A two-dimensional donor in a disc with a magnetic field: Temple and Lehmann bounds

In effective atomic units, H = ½(−i∇ + A)² − 2/r acts in the 2D continuum region r < 1, with ψ = 0 at r = 1. The vector potential A_φ = r describes a uniform field B = 2. States go as e^(imφ). Enclose E, the lowest level with m = −2. Levels are counted within that sector.

Bounds, including intermediate ones, are rounded outwards (lower ones down, upper ones up). Gaps and percentages come from the printed numbers.

If E < ρ ≤ E₂, the second level, then (H − E)(H − ρ) ≥ 0. That gives Temple's E ≥ ⟨H⟩ − variance/(ρ − ⟨H⟩) whenever ⟨H⟩ < ρ. Here ½(m/r + A_φ)² = 2/r² − 2 + ½r². The terms −2 + ½r² are at least −2. Removing the wall at r = 1 lowers every level, to the Coulomb level n = 2 + 3/2 = 7/2, so E₂ ≥ −2²/(2·3.5²) − 2 ≥ −2.164. A share 0.095 of the kinetic energy holds −2/r above its level n = 5/2, −0.32/0.095. The other 0.905 sees the empty cavity, whose second level exceeds 35.42, so E₂ ≥ 0.905·35.42 − 0.32/0.095 − 2 ≥ 26.68. The tangent 2/r ≤ (15/32)/r² + 32/15 turns the empty cavity's Bessel order 2 into 7/4. That function's second positive zero exceeds 8.073, so E₂ ≥ 8.073²/2 − 32/15 − 2 ≥ 28.45. Rounding down, take ρ = 28.

Put r = x and write the radial function as r² f(x). On 0 < x < 1,
  Hf = [−x f″ − 5f′ − (4 + 4x − x³)f]/(2x).
The measure is x⁵ dx, and f needs f(1) = 0. The first three basis functions are
  f₁ = 1 − x,  Hf₁ = (1/2)/x + 2x + ½x² − ½x³
  f₂ = x − x²,  Hf₂ = −(5/2)/x + 4 + 2x² + ½x³ − ½x⁴
  f₃ = x² − x³,  Hf₃ = −6 + (17/2)x + 2x³ + ½x⁴ − ½x⁵
i, j | ⟨fᵢ, fⱼ⟩ | ⟨fᵢ, Hfⱼ⟩ | ⟨Hfᵢ, Hfⱼ⟩
1, 1 | 1/168 | 271/5040 | 51413/55440
1, 2 | 1/252 | 47/1155 | 182293/180180
2, 2 | 1/360 | 967/27720 | 176677/144144
1, 3 | 1/360 | 1769/55440 | 256519/240240
2, 3 | 1/495 | 21389/720720 | 61013/45045
3, 3 | 1/660 | 9629/360360 | 495687/320320

Alone, f₁ has ⟨H⟩ = 271/30 ≈ 9.03 and variance 74.20. Subtracting 74.20/18.97 ≈ 3.91 gives E ≥ 5.12.
The 2×2 secular equation 1210ε² − 52327ε + 337859 = 0 has roots 7.8998 and 35.346 (rounded up), so E ≤ 7.8998. Lehmann's vector, which maximizes the Temple bound, is near
  f = 11f₁ − 8f₂ = 11 − 19x + 8x²,
  Hf = (51/2)/x − 32 + 22x − (21/2)x² − (19/2)x³ + 4x⁴,
with ⟨H⟩ = 87421/11066 ≈ 7.89996 and variance 0.6737. Subtracting 0.6737/20.10 ≈ 0.03352 gives E ≥ 7.8664.
The 3×3 secular equation ε³ − 117.6484ε² + 3238.772ε − 18724.12 ≈ 0 has roots 7.8919, 29.600 and 80.158 (rounded up), so E ≤ 7.8919. Lehmann's vector is near
  f = 8f₁ − 2f₂ − 3f₃ = 8 − 10x − x² + 3x³,
  Hf = 9/x + 10 − (19/2)x − 11x³ − ½x⁴ + (3/2)x⁵,
with ⟨H⟩ = 484199/61126 ≈ 7.9213 and variance 0.9658. Subtracting 0.9658/20.08 ≈ 0.0481 gives E ≥ 7.8732.

More polynomials close the gap, which is given relative to Δ = E₂ − E ≈ 21.3:
functions | Ritz upper | Temple with Ritz's vector | Lehmann lower | gap/Δ | seconds
1 | 9.1 | 5.1 | 5.1 | 0.19 | 0.001
2 | 7.900 | 7.866 | 7.866 | 0.0016 | 0.002
3 | 7.892 | 7.845 | 7.873 | 8.9e-4 | 0.004
4 | 7.887547 | 7.887471 | 7.887502 | 2.1e-6 | 0.005
6 | 7.887542356 | 7.887542166 | 7.887542291 | 3.1e-9 | 0.008

The lower bound that each floor gives, with three functions (the last is min Hψ/ψ for a polynomial with one node):
floor | ρ | Lehmann
free atom | −2.164 | no bound
shared kinetic energy | 26.68 | 7.8711
inverse-square tangent | 28.45 | 7.8749
local energy | 29.2 | 7.8774
At ρ = 28, raising the lower bound from 7.873 to 7.887542291 closes 77% of the 3-function gap.

Local-energy bounds on the same level as the outer wall moves:
outer wall's r | lower | upper
0.7 | 20.038 | 20.039
0.9 | 10.561 | 10.562
1 | 7.887 | 7.888
1.3 | 3.427 | 3.428